Casimir bounds for spins 3/2 on a 10-site fragment of the kagome lattice

All 10 sites have spin s = 3/2. H = Σ J Sᵢ·Sⱼ over 11 bonds:
J = 2 on 1–3, 2–3, 3–5, 4–5, 4–6, 5–6, 7–8, 9–10
J = −1 on 1–2, 6–7, 8–9
Bound E₀, the lowest of its 1,048,576 energies, by splitting H into solvable pieces.

Bounds are rounded outwards (lower ones down, upper ones up). Gaps, the slack and its shares come from the printed numbers.

If H is a sum of pieces, E₀ is at least the sum of their lowest eigenvalues. S(A) sums the spins on the sites A, so S(A)² = Σ s(s+1) + 2Σ Sᵢ·Sⱼ. Two such spins of sizes a and b, coupled to c (written a ⊗ b → c), have S(A)·S(B) = [c(c+1) − a(a+1) − b(b+1)]/2. Images are under (1 2).

Minimizing each bond, E₀ ≥ −3×(3/2)×(3/2) − 8×2×(3/2)×(3/2 + 1) = −66.75. That would need S₃·S(1,2,5) = −3×3.75 = −11.25, below its minimum −8.25.

A star is a site with some of its neighbours. A linear program shares the couplings among stars:
  2 S₃·S(1,2,5) ≥ −2×(3/2)×(9/2 + 1) = −16.5
  S₄·S(5,6) ≥ −(3/2)×(3 + 1) = −6
  S₅·S(4,6) ≥ −(3/2)×(3 + 1) = −6
  S₆·S(4,5) ≥ −(3/2)×(3 + 1) = −6
  −S₁·S₂ ≥ −(3/2)×(3/2) = −2.25
  −S₆·S₇ ≥ −(3/2)×(3/2) = −2.25
  2 S₇·S₈ ≥ −2×(3/2)×(3/2 + 1) = −7.5
  −S₈·S₉ ≥ −(3/2)×(3/2) = −2.25
  2 S₉·S₁₀ ≥ −2×(3/2)×(3/2 + 1) = −7.5
Pairs in several pieces get their full J: 2×1 = 2 on 4–5, 4–6, 5–6. So E₀ ≥ −16.5 − 6 − 6 − 6 − 2.25 − 2.25 − 7.5 − 2.25 − 7.5 = −56.25. No weights do better: ⟨Sᵢ·Sⱼ⟩ = 2.25 on 1–2, 6–7, 8–9; −3 on 1–3, 2–3, 4–5, 4–6, 5–6; −2.25 on 3–5; −3.75 on 7–8, 9–10 obeys all such inequalities at this energy. But it makes S(4,5,6)² = 11.25 + 2×(−3×3) = −6.75, below its minimum 0.75.

Adding triangles:
  2 S₃·S(1,2,5) ≥ −2×(3/2)×(9/2 + 1) = −16.5
  S(4,5,6)² ≥ (1/2)×(3/2) = 0.75
  −S₁·S₂ ≥ −(3/2)×(3/2) = −2.25
  −S₆·S₇ ≥ −(3/2)×(3/2) = −2.25
  2 S₇·S₈ ≥ −2×(3/2)×(3/2 + 1) = −7.5
  −S₈·S₉ ≥ −(3/2)×(3/2) = −2.25
  2 S₉·S₁₀ ≥ −2×(3/2)×(3/2 + 1) = −7.5
Subtract the squares' s(s+1) terms, 3×3.75 = 11.25. So E₀ ≥ −16.5 + 0.75 − 2.25 − 2.25 − 7.5 − 2.25 − 7.5 − 11.25 = −48.75.

Any state's mean energy bounds E₀ from above. A collinear state with 3, 4, 8, 9 down frustrates 5–6 and gives −7×4.5 − 3×2.25 + 4.5 = −33.75. In a coupled state Sᵢ acts as gᵢS(A) (projection theorem), with g = 1 at first. Joining A to B adds the energy K times the product S(A)·S(B), where K = Σ J gᵢgⱼ over the bonds between them:
  Align S(1,2,5) to 9/2: g = 1/3, inner bonds −1×2.25 = −2.25.
  S₄ with S₆, 3/2 ⊗ 3/2 → 1: product (2 − 3.75 − 3.75)/2 = −2.75, K = 2, energy −5.5; g scales by 1/2 and 1/2.
  S₇ with S₈, 3/2 ⊗ 3/2 → 0: product (0 − 3.75 − 3.75)/2 = −3.75, K = 2, energy −7.5.
  S₉ with S₁₀, 3/2 ⊗ 3/2 → 0: product (0 − 3.75 − 3.75)/2 = −3.75, K = 2, energy −7.5.
  S(1,2,5) with S(4,6), 9/2 ⊗ 1 → 7/2: product (15.75 − 24.75 − 2)/2 = −5.5, K = 2×2×(1/3)×(1/2) = 2/3, energy −11/3; g scales by (24.75 − 5.5)/15.75 = 11/9 and −2/9.
  S(1,2,4,5,6) with S₃, 7/2 ⊗ 3/2 → 2: product (6 − 15.75 − 3.75)/2 = −6.75, K = 3×2×(11/27) = 22/9, energy −16.5.
So E₀ ≤ −2.25 − 5.5 − 2×7.5 − 11/3 − 16.5 = −515/12, with S = 2 carried by S(1…6).

method | certified E₀ | relative gap to −45.440
11 bonds | ≥ −66.750 | 47%
+ 18 stars | ≥ −56.250 | 24%
+ 2 triangles | ≥ −48.750 | 7.3%
+ mixtures of S(A)², S(B)², S(A)·S(B) (6 s) | ≥ −48.750 | 7.3%
SDP, ⟨O†O⟩ ≥ 0 for O linear in the spins (37 moments, <0.1 s) | ≥ −60.001 | 32%
SDP, O quadratic (776 moments, 0.6 s) | ≥ −45.982 | 1.2%
collinear | ≤ −33.750 | 26%
coupled | ≤ −42.916 | 5.6%
matrix-product state (71 multiplets kept, S = 2, 1 s) | ≤ −45.440 | 0

Uncertified ⟨Sᵢ·Sⱼ⟩, averaged over images, in the matrix-product state (coupled state in brackets): 2.25 (2.25) on 1–2, −2.79 (−2.75) on 1–3, −2.51 (−2.75) on 3–5, −1.27 (−0.92) on 4–5, −2.50 (−2.75) on 4–6, −1.16 (−0.92) on 5–6, 1.63 (0.00) on 6–7, −3.42 (−3.75) on 7–8, 1.56 (0.00) on 8–9, −3.57 (−3.75) on 9–10. The last split's slack, −45.44 + 48.75 = 3.31, divides among its pieces by how far their means in that state (from unrounded correlations) exceed their minima:
piece | mean | minimum | share with images
−S₈·S₉ | −1.56 | −2.25 | 21%
2 S₇·S₈ | −6.83 | −7.5 | 20%
S(4,5,6)² | 1.41 | 0.75 | 20%
−S₆·S₇ | −1.63 | −2.25 | 19%
2 S₉·S₁₀ | −7.14 | −7.5 | 11%
2 S₃·S(1,2,5) | −16.19 | −16.5 | 9%
−S₁·S₂ | −2.25 | −2.25 | 0%